A ±J spin glass on the square-kagome lattice, repeating every 24 sites

The infinite square-kagome lattice has sites (−1,−1), (1,−1), (−1,1), (1,1) of type A and (3,0), (0,3) of type B, repeated with periods (6,0) and (0,6), with metric R² = x² + y². Spins σ = ±1 have H = −Σ J σσ′, with bonds on the pairs at R² = 4 and those at 5. The couplings have periods (12,0) and (0,12). A cell's sites are a (−1,−1), b (1,−1), c (5,−1), d (7,−1), e (3,0), f (9,0), g (−1,1), h (1,1), i (5,1), j (7,1), k (0,3), l (6,3), m (−1,5), n (1,5), o (5,5), p (7,5), q (3,6), r (9,6), s (−1,7), t (1,7), u (5,7), v (7,7), w (0,9), x (6,9). Two letters name a bond, which may cross into the next cell. Unless listed, J = 1.

Sample 1: J = −1 on af, ag, bw, dj, eh, fj, gh, ij, oq, ou.
Sample 2: J = −1 on ab, aw, dj, fj, il, km, mr, op, ux.
Sample 3: J = −1 on aw, be, eh, fj, gh, nq, nt, op, qu, rv, sw.
Sample 4: J = −1 on ei, lp, rs.

Bound each sample's ground-state energy per cell, E₀, over all configurations of the infinite lattice.

Per cell, E = −S + 2W, where S is the sum of the strengths |J|, and W is that sum over the broken (positive) terms. A loop with a negative product of J is frustrated: it must break a bond. If such loops are weighted so that those through each term add to at most its strength, their total weight is at most W. Those tried here repeat no letter, and loops must close in the infinite lattice.

Sample 1 has S = 48. Its shortest candidates have 3 terms (abw, beh, ghk, ijl), and the best weights give W ≥ 4. Breaking ab, be, gh, ij in every cell would pay for these, but gives opvu no break. Allowing up to 4, 5, 6 terms (5, 13, 25 candidates) gives 5, 16/3, 6.
The certificate puts weight 1 on abw, beh, ghk, ijl, louvrp, opvxuq. So E₀ ≥ −48 + 2·6 = −36.
Setting σ = +1 only on a, b, h, j, l, o, p breaks aw, be, hk, il, pr, pv, so W = 6 and E₀ = −36. The shortest loops proved 67% of W. A ground state can break terms with spare strength only at zero density, and here these are af, ag, cd, ce, ci, cx, df, dj, dx, ei, fg, fj, km, kn, mn, mr, ms, nq, nt, qt, rs, st, sw, tw.

Sample 2 has S = 48. Its shortest candidates have 3 terms (ijl, kmn, lop, mrs, uvx), and the best weights give W ≥ 5. Breaking ij, km, lo, mr, uv in every cell would pay for these, but gives abhg no break. Allowing up to 4, 5, 6 terms (8, 19, 34 candidates) gives 6, 19/3, 7.
The certificate puts weight 1 on ijl, kmn, lop, mrs, uvx, aghebw, abhkgf. So E₀ ≥ −48 + 2·7 = −34.
Setting σ = +1 only on a, b, c, d, e, f, g, h, i, k, x breaks ab, bw, ij, kn, mr, op, vx, so W = 7 and E₀ = −34. The shortest loops proved 71% of W. Strength is spare on cd, ce, ci, cx, df, dj, dx, ei, fj, nq, nt, oq, ou, pr, pv, qt, qu, rv, st, sw, tw.

Sample 3 has S = 48. Its shortest candidates have 3 terms (abw, dfj, ghk, lop, oqu, prv, stw), and the best weights give W ≥ 7.
The certificate puts weight 1 on abw, dfj, ghk, lop, oqu, prv, stw. So E₀ ≥ −48 + 2·7 = −34.
Setting σ = +1 only on a, b, f, g, h, k, m, n, r, s breaks bw, df, gh, op, pr, qu, st, so W = 7 and E₀ = −34.

Sample 4 has S = 48. Its shortest candidates have 3 terms (cei, lop, mrs), and the best weights give W ≥ 3.
The certificate puts weight 1 on cei, lop, mrs. So E₀ ≥ −48 + 2·3 = −42.
Setting σ = +1 on the whole cell breaks ei, lp, rs, so W = 3 and E₀ = −42.

All this took 2 s.